Weighted cluster bounds for the Hubbard model on a chain with four-rings and five sites per cell at n = 2/5

Spin-½ electrons move on an infinite one-dimensional lattice with sites A, B, C, D and E in each cell. Each cell's bonds, with the far end's cell offset in brackets, are of four types:
  α: A–D, B–D
  β: A–E, B–C(1)
  γ: C–D, D–E(1)
  δ: C–E
Coordination numbers are 2 for A and B, 3 for C and E, and 4 for D.

  H = −Σ_bonds t T_ij + Σ_sites U d_i,

with T_ij = Σ_σ (c†_iσ c_jσ + h.c.), n_i = n_i↑ + n_i↓ and d_i = n_i↑ n_i↓. Here t = 1 and U = 10. There are n = 2/5 electrons per site, or 2 per cell, and e is the ground-state energy per site. How well do clusters of 2 to 7 sites, and stars, bound e from below?

Bounds are rounded outwards (lower ones down, upper ones up), and levels are rounded down unless marked “about”. Unless stated otherwise, gaps and percentages come from the printed numbers.

Single bonds. Sharing each site's terms equally among its bonds writes H − μ Σ n_i, with μ = −2.5, as a sum of two-site operators h.
  α, 2 per cell (1 = A, 2 = D): h = −T_12 + 5 d_1 + 2.5 d_2 + 1.25 n_1 + 0.625 n_2. With N = 0 to 4 electrons the lowest levels are 0, 0.9375 − 0.0625√281 ≥ −0.1102, 0.8769, 6.5625 − 0.0625√881 ≥ 4.7073 and 11.25.
  β, 2 per cell (1 = A, 2 = E): h = −T_12 + 5 d_1 + (10/3) d_2 + 1.25 n_1 + (5/6) n_2. The levels are 0, 25/24 − (1/24)√601 ≥ 0.0201, 1.2332, 175/24 − (1/24)√1201 ≥ 5.8476 and 12.5.
  γ, 2 per cell (1 = C, 2 = D): h = −T_12 + (10/3) d_1 + 2.5 d_2 + (5/6) n_1 + 0.625 n_2. The levels are 0, 35/48 − (1/48)√2329 ≥ −0.2763, 0.4208, 245/48 − (1/48)√2929 ≥ 3.9766 and 8.75.
  δ, 1 per cell (1 = C, 2 = E): h = −T_12 + (10/3)(d_1 + d_2) + (5/6)(n_1 + n_2). The levels are 0, −1/6, 10/3 − (1/3)√61 ≥ 0.7299, 29/6 and 10.
A cell has ⟨Σ n_i⟩ = 2, so e ≥ [2 × (−0.1102) + 2 × (0) + 2 × (−0.2763) − 0.1667 − 2.5 × 2]/5 ≥ −1.1880.

Stars. Give each site its own terms, with μ = −0.5, and half of each of its bonds. Its neighbours then enter through a single orbital 2, with hopping ½√(Σt²).
  A and B: Σt² = 2 × 1², so h = −√0.5 T_12 + 10 d_1 + 0.5 n_1, with lowest levels 0, −0.5, −0.8137, 5.75 − 0.25√449 ≥ 0.4525 and 11 for N = 0 to 4.
  C and E: Σt² = 3 × 1², so h = −√0.75 T_12 + 10 d_1 + 0.5 n_1, with lowest levels 0, 0.25 − 0.25√13 ≥ −0.6514, −1.0513, 5.75 − 0.25√453 ≥ 0.4290 and 11 for N = 0 to 4.
  D: Σt² = 4 × 1², so h = −T_12 + 10 d_1 + 0.5 n_1, with lowest levels 0, 0.25 − 0.25√17 ≥ −0.7808, −1.2558, 5.75 − 0.25√457 ≥ 0.4056 and 11 for N = 0 to 4.
So e ≥ [2 × (−0.8137) + 2 × (−1.0513) − 1.2558 − 0.5 × 2]/5 ≥ −1.1972.

Upper bounds come from trial states. Uncorrelated sites, filled at random so as to minimize just the on-site terms, have energy 0. A Hartree–Fock state in a doubled cell (local spins up to 0.21, hardly any net spin) gives e ≤ −0.6699. Matrix-product states of bond dimension 16, 40 and 100 give e ≤ −0.8113, −0.8149 and −0.8152. A gap is the distance from a lower bound to −0.8152, relative to the energy 0.8152 gained over the uncorrelated sites.

Anderson's clusters. Averaging a ground state over the lattice's symmetries keeps its energy and gives equivalent terms equal means. The equivalent sites are A ~ B and C ~ E. So if a cluster operator h has the same total coefficient, for each type of term, as one cell of H − μ Σ n_i, then 5e − 2μ = ⟨h⟩, which is at least the lowest level λ of h over all sectors of particle number and Sᶻ. Each bound has its own best μ, and a cluster's means refer to a mixture of the lowest states of h with the right density. Several clusters (I, II, …) may share h, and then their λ add. In equal sharing, each of them counts once for every symmetric copy that it has per cell. The table gives the lower bound on e when each total is shared equally, and when the shares are optimized. Sites are named by position, so B1 is site B of cell 1.
row | sites | shape | bonds | largest sector | equal weights | optimized | gap | seconds
(a) | A0 C0 E0; A0 C0 D0 | path; path | 1β 1δ; 1α 1γ | 9 | −1.0871 | −1.0456 | 28% | 0.1
(b) | A0 D0 E0; C0 D0 E0 | path; path | 1α 1β; 1γ 1δ | 9 | −1.0721 | −1.0327 | 27% | 0.1
(c) | A0 C0 D0 E0 | 4-ring | 1α 1β 1γ 1δ | 36 | −0.9889 | −0.9882 | 21% | <0.1
(d) | B0 D0 A1 C1 E1 | 4-ring, one dangling site | 1α 2β 1γ 1δ | 100 | −1.0458 | −0.9853 | 21% | 0.1
(e) | B0 D0 A1 C1 D1 E1 | two 4-rings | 2α 2β 2γ 1δ | 400 | −0.8909 | −0.8909 | 9.3% | 0.1
(f) | A0 B0 D0 A1 C1 D1 E1 | two 4-rings, one dangling site | 3α 2β 2γ 1δ | 1225 | −0.8796 | −0.8718 | 6.9% | 1
With equal weights (d) loses to some smaller cluster.

Number the sites as listed, from 1. Row (a) has bonds β 13, δ 23 in I and α 13, γ 23 in II. Its optimized weights, at μ = −1.28, round to
  h on I = −2 T_13 − T_23 + 6.2 d_1 + 4.07 d_2 + 6.74 d_3 + 1.43 n_1 + 0.16 n_2 + 1.7 n_3.
  h on II = −2 T_13 − 2 T_23 + 13.8 d_1 + 9.19 d_2 + 10 d_3 + 1.13 n_1 + 0.7 n_2 + 1.28 n_3.
With 0, 1, 2, … electrons the lowest levels are about 0.00, −0.923, −0.921, 1.09, 5.36, 13.41, 23.59 on I; 0.00, −1.746, −1.742, 1.08, 10.45, 23.28, 39.21 on II. The proved minima give e ≥ [−0.9232 − 1.7461 − 1.28 × 2]/5 ≥ −1.0459. A separate certificate, not shown, has less rounded coefficients, and its own minima over all particle numbers give −1.0456.

Row (c) has bonds α 13, β 14, γ 23, δ 24. Its optimized weights, at μ = −1.81, round to
  h = −2 T_13 − 2 T_14 − 2 T_23 − T_24 + 20 d_1 + 11.52 d_2 + 8.48 d_4 + 10 d_3 + 3.62 n_1 + 1.85 n_2 + 1.77 n_4 + 1.81 n_3.
The levels are about 0.00, −1.319, −1.322, 1.68, 6.00, 16.44, 28.46, 43.85, 68.10. The proved minimum gives e ≥ [−1.3218 − 1.81 × 2]/5 ≥ −0.9884. A separate certificate with less rounded coefficients gives −0.9882.

Row (d) has bonds α 12, β 14 35, γ 25, δ 45. Its optimized weights, at μ = −1.1, round to
  h = −2 T_12 − 1.32 T_14 − 0.68 T_35 − 2 T_25 − T_45 + 17.51 d_1 + 2.49 d_3 + 6.41 d_4 + 13.59 d_5 + 10 d_2 + 2.32 n_1 − 0.12 n_3 + 0.7 n_4 + 1.5 n_5 + 1.1 n_2.
The levels are about 0.00, −1.93, −2.726, −2.686, −0.83, 1.68, 5.28, 12.77, 24.37, 40.55, 61.00. The proved minimum gives e ≥ [−2.7263 − 1.1 × 2]/5 ≥ −0.9853.

Row (f) has bonds α 13 23 46, β 25 47, γ 37 56, δ 57. In its certificate, at μ = −0.87, h is the sum over rows of the coefficient times the average of the operators.
operators | equal share | mean at equal shares (uncertified) | optimized coefficient, rounded
T_ij on α bonds, total −2:
  T_13 | 1/3 | 0.67 | −0.72
  T_23 | 1/3 | 0.67 | −0.87
  T_46 | 1/3 | 0.75 | −0.41
T_ij on β bonds, total −2:
  T_25 | 1/2 | 0.60 | −0.99
  T_47 | 1/2 | 0.63 | −1.01
T_ij on γ bonds, total −2:
  T_37 | 1/2 | 0.64 | −1.22
  T_56 | 1/2 | 0.72 | −0.78
d_i on A and B, total 20:
  d_1 | 1/3 | 0.0003 | 2.56
  d_2 | 1/3 | 0.003 | 10.39
  d_4 | 1/3 | 0.004 | 7.05
d_i on C and E, total 20:
  d_5 | 1/2 | 0.01 | 9.15
  d_7 | 1/2 | 0.01 | 10.85
d_i on D, total 10:
  d_3 | 1/2 | 0.01 | 7.21
  d_6 | 1/2 | 0.01 | 2.79
n_i on A and B, total 1.74:
  n_1 | 1/3 | 0.27 | 0.48
  n_2 | 1/3 | 0.32 | 0.73
  n_4 | 1/3 | 0.38 | 0.53
n_i on C and E, total 1.74:
  n_5 | 1/2 | 0.43 | 0.78
  n_7 | 1/2 | 0.42 | 0.96
n_i on D, total 0.87:
  n_3 | 1/2 | 0.54 | 0.63
  n_6 | 1/2 | 0.47 | 0.24
The terms that leave no choice add −T_57.
The levels are about 0.00, −1.61, −2.614, −2.619, −2.26, −1.49, 0.02, 2.00, 5.16, 8.71, 16.06, 24.31, 33.98, 45.81, 58.70. The proved minimum gives e ≥ [−2.6195 − 0.87 × 2]/5 = −0.8719. A separate certificate with less rounded coefficients gives −0.8718. Equal weights let ⟨n_4⟩ exceed ⟨n_1⟩ by 0.11, and the optimum brings both to about 0.32.

Reweighting (f) gains 0.0078, or 12% of its gap at equal weights. By the unrounded bounds of separate runs, reweighting only n_i gives 30% of that gain, only d_i gives 29% and only T_ij gives 20%. Reweighting all but n_i gives 71%, all but d_i gives 57% and all but T_ij gives 52%.

The gap 0.0566 of (f) splits among the terms of H by the difference of their uncertified means:
term | coefficient per site | mean in the bound | in the best trial state | part of the gap
T_ij on α bonds | −0.4 | 0.67185 | 0.58856 | 0.033
T_ij on β bonds | −0.4 | 0.60106 | 0.63874 | −0.015
T_ij on γ bonds | −0.4 | 0.69889 | 0.58056 | 0.047
T_ij on δ bonds | −0.2 | 0.69868 | 0.72953 | −0.006
d_i on A and B | 4 | 0.00201 | 0.00213 | 0.0005
d_i on C and E | 4 | 0.00656 | 0.00674 | 0.001
d_i on D | 2 | 0.01123 | 0.00916 | −0.004

Result: −0.8718 ≤ e ≤ −0.8152, a gap of 6.9%. The lower bound comes from the separate certificate for row (f). The best mean-field energy found, −0.6699, is too high by 0.1453 to 0.2019.